Weighted cluster bounds for the t–J model on the honeycomb lattice at n = 1/2

Spin-½ electrons move on an infinite two-dimensional lattice with sites A and B in each cell, and the operators c are projected so that no site is doubly occupied. Each cell's bonds, with the far end's cell offset in brackets, are A–B, B–A(1,0), B–A(0,1). Each site has three bonds.

  H = Σ_bonds [−t T_ij + J(S_i·S_j − (1/4) n_i n_j)],

with T_ij = Σ_σ (c†_iσ c_jσ + h.c.), n_i = n_i↑ + n_i↓ and S_i the spin at i. Here t = 1 and J = 0.5. There are n = 1/2 electrons per site, or 1 per cell, and e is the ground-state energy per site. How well do clusters of 2 to 10 sites bound e from below?

Bounds are rounded outwards (lower ones down, upper ones up), and a tiny safety margin can shift even round values. Unless stated otherwise, gaps and percentages come from the printed numbers.

Single bonds. First write H as a sum of two-site operators h.
  3 per cell: h = −T_12 + 0.5 S_1·S_2 − 0.125 n_1 n_2. With N = 0 to 2 electrons the lowest levels are 0, −1 and −0.5.
A bond holds N = 1 on average, and that level lies on the levels' lower convex hull, so e ≥ 3/2 × [−1] = −1.5000.

Upper bounds come from trial states. Uncorrelated sites, filled at random, have energy −3/64. A Fermi sea with one fixed spin direction on each site (a net spin of 0.25 per site) gives e ≤ −0.7872. Separate strips holding 11/12 of the bonds, in matrix-product states of bond dimension 120, give e ≤ −0.7759. A gap is the distance from a lower bound to −0.7872, relative to the energy −3/64 + 0.7872 ≈ 0.7403 gained over the uncorrelated sites.

Anderson's clusters. Averaging a ground state over the lattice's symmetries keeps its energy and gives equivalent terms equal means. All sites are equivalent. So if a cluster operator h has the same total coefficient, for each type of term, as one cell of H − μ Σ n_i, then 2e − μ = ⟨h⟩, which is at least the lowest level λ of h over all sectors of particle number and Sᶻ. Each bound has its own best μ, and a cluster's means refer to a mixture of the lowest states of h with the right density. The table gives the lower bound on e when each total is shared equally, and when the shares are optimized. Sites are named by position, so B10 is site B of cell (1,0).
row | sites | shape | bonds | largest sector | equal weights | optimized | gap | seconds
(a) | A00 B00 A01 | path | 2 | 6 | −1.1627 | −1.1586 | 50% | <0.1
(b) | A00 B00 A01 A10 | star | 3 | 12 | −1.1328 | −1.1251 | 46% | <0.1
(c) | A01 B01 A10 B10 A11 | path | 4 | 30 | −1.1109 | −1.0900 | 41% | 0.1
(d) | A00 B00 A01 B01 A10 | tree | 4 | 30 | −1.0858 | −1.0435 | 35% | 0.1
(e) | B00 A01 B01 A10 B10 A11 | 6-ring | 6 | 90 | −1.0001 | −1.0001 | 29% | <0.1
(f) | A01 B01 A02 B10 A11 B11 | tree | 5 | 90 | −1.0371 | −0.9988 | 29% | 0.1
(g) | A00 B00 A01 B01 A10 B10 A11 | 6-ring, one dangling site | 7 | 210 | −0.9903 | −0.9715 | 25% | 0.3
(h) | A01 B01 A02 B02 B10 A11 B11 | tree | 6 | 210 | −1.0569 | −0.9884 | 27% | 0.5
(i) | A01 B01 A02 B02 B10 A11 B11 A12 | 6-ring, two dangling sites | 8 | 560 | −1.0003 | −0.9591 | 23% | 0.8
(j) | A01 B01 A02 A10 B10 A11 B11 A20 | tree | 7 | 560 | −1.0315 | −0.9714 | 25% | 0.5
(k) | A01 B01 A02 B02 B10 A11 B11 A12 A21 | 6-ring, three dangling sites | 9 | 1680 | −0.9872 | −0.9419 | 21% | 2
(l) | B00 A01 B01 A02 B02 A10 B10 A11 B11 A12 | two 6-rings | 11 | 4200 | −0.9687 | −0.9398 | 21% | 4
(m) | A01 B01 A02 B02 B10 A11 B11 A12 B12 A21 | 6-ring, four dangling sites | 10 | 4200 | −0.9966 | −0.9348 | 20% | 7
With equal weights (h), (i), (j) and (m) each lose to some smaller cluster. Optimized, (i) with 8 sites beats every equal-weight row. At equal size, optimized (f) beats (e) and (m) beats (l) despite having fewer bonds.

Number the sites as listed, from 1. Row (a) has bonds 12 23. Its optimized weights, at μ = −0.75, round to
  h = −3(T_12 + T_23)/2 + 1.5(S_1·S_2 + S_2·S_3)/2 − 0.375(n_1 n_2 + n_2 n_3)/2 + 0.75(n_1 + n_3)/2 + 0.75 n_2.
With 0, 1, 2, … electrons the lowest levels are about 0.00, −1.567, −1.567, 0.37. The proved minimum gives e ≥ [−1.5671 − 0.75]/2 ≥ −1.1586.

Row (d) has bonds 12 23 25 34. Its optimized weights, at μ = −0.32, round to
  h = −1.54(T_12 + T_25)/2 − 0.94 T_23 − 0.52 T_34 − 0.03(S_1·S_2 + S_2·S_5)/2 + 0.82 S_2·S_3 + 0.71 S_3·S_4 − 0.44(n_1 n_2 + n_2 n_5)/2 + 0.255 n_2 n_3 − 0.19 n_3 n_4 − 0.03(n_1 + n_5)/2 + 0.19 n_2 + 0.29 n_3 + 0.19 n_4.
The levels are about 0.00, −1.33, −1.766, −1.768, −1.68, −0.51. The proved minimum gives e ≥ [−1.7678 − 0.32]/2 = −1.0439. A separate certificate, not shown, has less rounded coefficients, and its own minimum over all particle numbers gives −1.0435.

Row (f) has bonds 12 23 25 45 56. Its optimized weights, at μ = −0.36, round to
  h = −2.19(T_12 + T_23 + T_45 + T_56)/4 − 0.81 T_25 + 0.31(S_1·S_2 + S_2·S_3 + S_4·S_5 + S_5·S_6)/4 + 1.19 S_2·S_5 − 0.935(n_1 n_2 + n_2 n_3 + n_4 n_5 + n_5 n_6)/4 + 0.56 n_2 n_5 + 0.27(n_1 + n_3 + n_4 + n_6)/4 + 0.45(n_2 + n_5)/2.
The levels are about 0.00, −1.10, −1.608, −1.638, −1.637, −1.34, −0.56. The proved minimum gives e ≥ [−1.6376 − 0.36]/2 = −0.9988.

Row (k) has bonds 12 23 26 34 48 56 67 78 79. In its certificate, at μ = −0.43, h is the sum over rows of the coefficient times the average of the operators.
operators | equal share | mean at equal shares (uncertified) | optimized coefficient, rounded
T_ij, total −3:
  T_12, T_79 | 2/9 | 0.73 | −0.41
  T_23, T_78 | 2/9 | 0.52 | −0.75
  T_26, T_67 | 2/9 | 0.42 | −1.21
  T_34, T_48 | 2/9 | 0.65 | −0.41
  T_56 | 1/9 | 0.78 | −0.22
S_i·S_j, total 1.5:
  S_1·S_2, S_7·S_9 | 2/9 | −0.07 | 0.06
  S_2·S_3, S_7·S_8 | 2/9 | −0.10 | 0.34
  S_2·S_6, S_6·S_7 | 2/9 | −0.07 | 0.62
  S_3·S_4, S_4·S_8 | 2/9 | −0.03 | 0.4
  S_5·S_6 | 1/9 | −0.04 | 0.08
n_i n_j, total −0.375:
  n_1 n_2, n_7 n_9 | 2/9 | 0.12 | 0.07
  n_2 n_3, n_7 n_8 | 2/9 | 0.23 | −0.14
  n_2 n_6, n_6 n_7 | 2/9 | 0.26 | −0.21
  n_3 n_4, n_4 n_8 | 2/9 | 0.16 | −0.175
  n_5 n_6 | 1/9 | 0.08 | 0.08
n_i, total 0.86:
  n_1, n_9 | 2/9 | 0.44 | −0.02
  n_2, n_7 | 2/9 | 0.55 | 0.31
  n_3, n_8 | 2/9 | 0.52 | 0.28
  n_4 | 1/9 | 0.51 | 0.16
  n_5 | 1/9 | 0.42 | −0.04
  n_6 | 1/9 | 0.54 | 0.17
The levels are about 0.00, −0.83, −1.28, −1.39, −1.454, −1.453, −1.39, −1.26, −0.87, −0.16. The proved minimum gives e ≥ [−1.4543 − 0.43]/2 ≥ −0.9422. A separate certificate with less rounded coefficients gives −0.9419. Equal weights let ⟨T_56⟩ exceed ⟨T_26⟩ by 0.36, and the optimum brings both to about 0.58.

Reweighting (k) gains 0.0453, or 23% of its gap at equal weights. By the unrounded bounds of separate runs, reweighting only T_ij gives 72% of that gain, only n_i n_j gives 46%, only n_i gives 10% and only S_i·S_j gives 8%. Reweighting all but T_ij gives 80%, all but n_i n_j gives 99%, all but n_i gives 97% and all but S_i·S_j gives 89%.

The gap 0.1547 of (k) splits among the terms of H by the difference of their uncertified means:
term | coefficient per site | mean in the bound | in the best trial state | part of the gap
T_ij | −1.5 | 0.5763 | 0.5248 | 0.077
S_i·S_j | 0.75 | −0.0584 | 0.0453 | 0.078
n_i n_j | −0.1875 | 0.1791 | 0.1811 | −0.0004

Result: −0.9348 ≤ e ≤ −0.7872, a gap of 20%. The lower bound comes from row (m), by a separate certificate that is not shown.